The one-dimensional soft-Coulomb model of [He–H–H–H]⁺

Four electrons on a continuous line repel by w(r) = 1/√(r² + 0.25), in atomic units. Fixed nuclei of charges 2, 1, 1 and 1 at x = −5, −1, 3 and 5 attract each with v(x) = −2/√((x + 5)² + 0.25) − 1/√((x + 1)² + 0.25) − 1/√((x − 3)² + 0.25) − 1/√((x − 5)² + 0.25). E is the lowest singlet, and E′ the lowest triplet. Nuclear repulsion is not included.

Bounds, including those on v, orbital energies and Onsager's cost, are rounded outwards (lower ones down, upper ones up). Gaps come from the printed numbers.

Cutting the line at ±11 with Neumann conditions can only lower E, and v ≥ −0.566 outside. With one, two, three or four electrons out there, their repulsion dropped and the rest bounded as below, the energy is at least −7.149 − 0.566 = −7.715, −5.379 − 2 × 0.566 = −6.511, −3.160 − 3 × 0.566 = −4.858 or −4 × 0.566 = −2.264. So a lower bound for |x| < 11 holds on the whole line, up to −7.715.

At the nuclei, v(−5) = −4 − 1/√16.25 − 1/√64.25 − 1/√100.25 = −4.473, v(−1) = −2/√16.25 − 2 − 1/√16.25 − 1/√36.25 = −2.910, v(3) = −2/√64.25 − 1/√16.25 − 2 − 1/√4.25 = −2.983 and v(5) = −2/√100.25 − 1/√36.25 − 1/√4.25 − 2 = −2.851. Inside the cuts, orbitals 1 to 7 have energies of at least −3.160, −2.336, −2.123, −1.836, −1.625, −1.265, −1.047. Dropping w gives E ≥ −2 × 3.160 − 2 × 2.336 = −10.992.

Onsager: w is positive definite, so the four electrons with countercharges 1.3, 0.5, 0.7 and 0.6 at −5, −1, 3 and 5 have energy ≥ 0, self-terms included. In place of their repulsion, v becomes −0.7/√((x + 5)² + 0.25) − 0.5/√((x + 1)² + 0.25) − 0.3/√((x − 3)² + 0.25) − 0.4/√((x − 5)² + 0.25), at a cost of ½(4 + 1.3² + 0.5² + 0.7² + 0.6²)w(0) + 0.42w(2) + w(4) + 0.3w(6) + 0.91w(8) + 0.78w(10) ≤ 7.484. The new levels inside the cuts give E ≥ −2 × 0.980 − 2 × 0.828 − 7.484 = −11.100, worse than dropping w.

A preliminary trial state gives E ≤ −8.44. Bazley's inequality w ≥ P[P(w + c)⁻¹P]⁻¹P − c holds for any projection P and shift c > 0. If P keeps the orbital products with energy under the cutoff −8.44 + 6c, all others stay at or above −8.44, and a finite matrix gives the bound. Projected singly, the pairs in the orbitals (1,1,2,2), even or odd under exchange, would trade means for harmonic means:
pair | number | ⟨w⟩ | 1/⟨1/(w + 0.1)⟩ − 0.1
(1,1) even | 1 | 1.377 | 1.204
(1,2) odd | 3 | 0.117 − 4×10⁻⁶ ≈ 0.117 | 0.116
(1,2) even | 1 | 0.117 + 4×10⁻⁶ ≈ 0.117 | 0.116
(2,2) even | 1 | 1.038 | 0.797
First order is about −10.992 + 1.377 + 3 × 0.117 + 0.117 + 1.038 ≈ −8.109. The cutoff −7.84 keeps 155 singlets and gives −8.566. The best trial state's main configurations in the first eight orbitals have these uncertified weights.
orbitals | energy | in that matrix's lowest state | in the best trial state
(1,1,2,3) | −2 × 3.160 − 2.336 − 2.123 = −10.779 | 0.8464 | 0.8197
(1,1,2,2) | −2 × 3.160 − 2 × 2.336 = −10.992 | 0.0813 | 0.0903
(1,1,3,4) | −2 × 3.160 − 2.123 − 1.836 = −10.279 | 0.0229 | 0.0220
(1,1,2,5) | −2 × 3.160 − 2.336 − 1.625 = −10.281 | 0.0153 | 0.0156
(1,1,3,3) | −2 × 3.160 − 2 × 2.123 = −10.566 | 0.0083 | 0.0081
(1,2,3,7) | −3.160 − 2.336 − 2.123 − 1.047 = −8.666 | 0.0047 | 0.0075
(1,1,2,6) | −2 × 3.160 − 2.336 − 1.265 = −9.921 | 0.0044 | 0.0049
all others | – | 0.0167 | 0.0319

Rayleigh–Ritz with walls at ±11 gives upper bounds, and gaps are relative to w's effect, 2.52.
c | cutoff | Neumann states | lower | upper | gap | time
0.1 | −7.84 | 155 | −8.57 | −8.45 | 4.8% | 0.29 s
0.3 | −6.64 | 477 | −8.525 | −8.472 | 2.1% | 0.64 s
0.5 | −5.44 | 1207 | −8.507 | −8.476 | 1.2% | 2.0 s
At the fixed cutoff −6.64, c = 0.015 gives −8.544, c = 0.15 gives −8.533, c = 0.3 gives −8.525 and c = 0.33 gives only the omitted states' −6.64 − 6 × 0.33 = −8.62. Altogether −8.507 ≤ E ≤ −8.476.

The same method encloses the other state.
state | bound without w (inside the cuts) | main orbitals and weight | lower | upper | minus E
lowest triplet | −10.779 | (1,1,2,3), 93% | −8.503 | −8.472 | [−0.027, 0.035]

Moving the four nuclei gives:
spacings | nuclear repulsion | that plus E | E′ − E (≥ 0 by Lieb–Mattis)
3, 3, 1 | 2.7461 | [−6.851, −6.796] | [0.076, 0.179]
3.5, 3.5, 1.5 | 2.1999 | [−6.761, −6.710] | [0, 0.075]
4, 4, 2 | 1.8446 | [−6.663, −6.631] | [0, 0.035]
4.5, 4.5, 2.5 | 1.5929 | [−6.608, −6.553] | [0, 0.056]
5.5, 5.5, 3.5 | 1.2565 | [−6.523, −6.447] | [0, 0.075]
The total rises at each step outwards.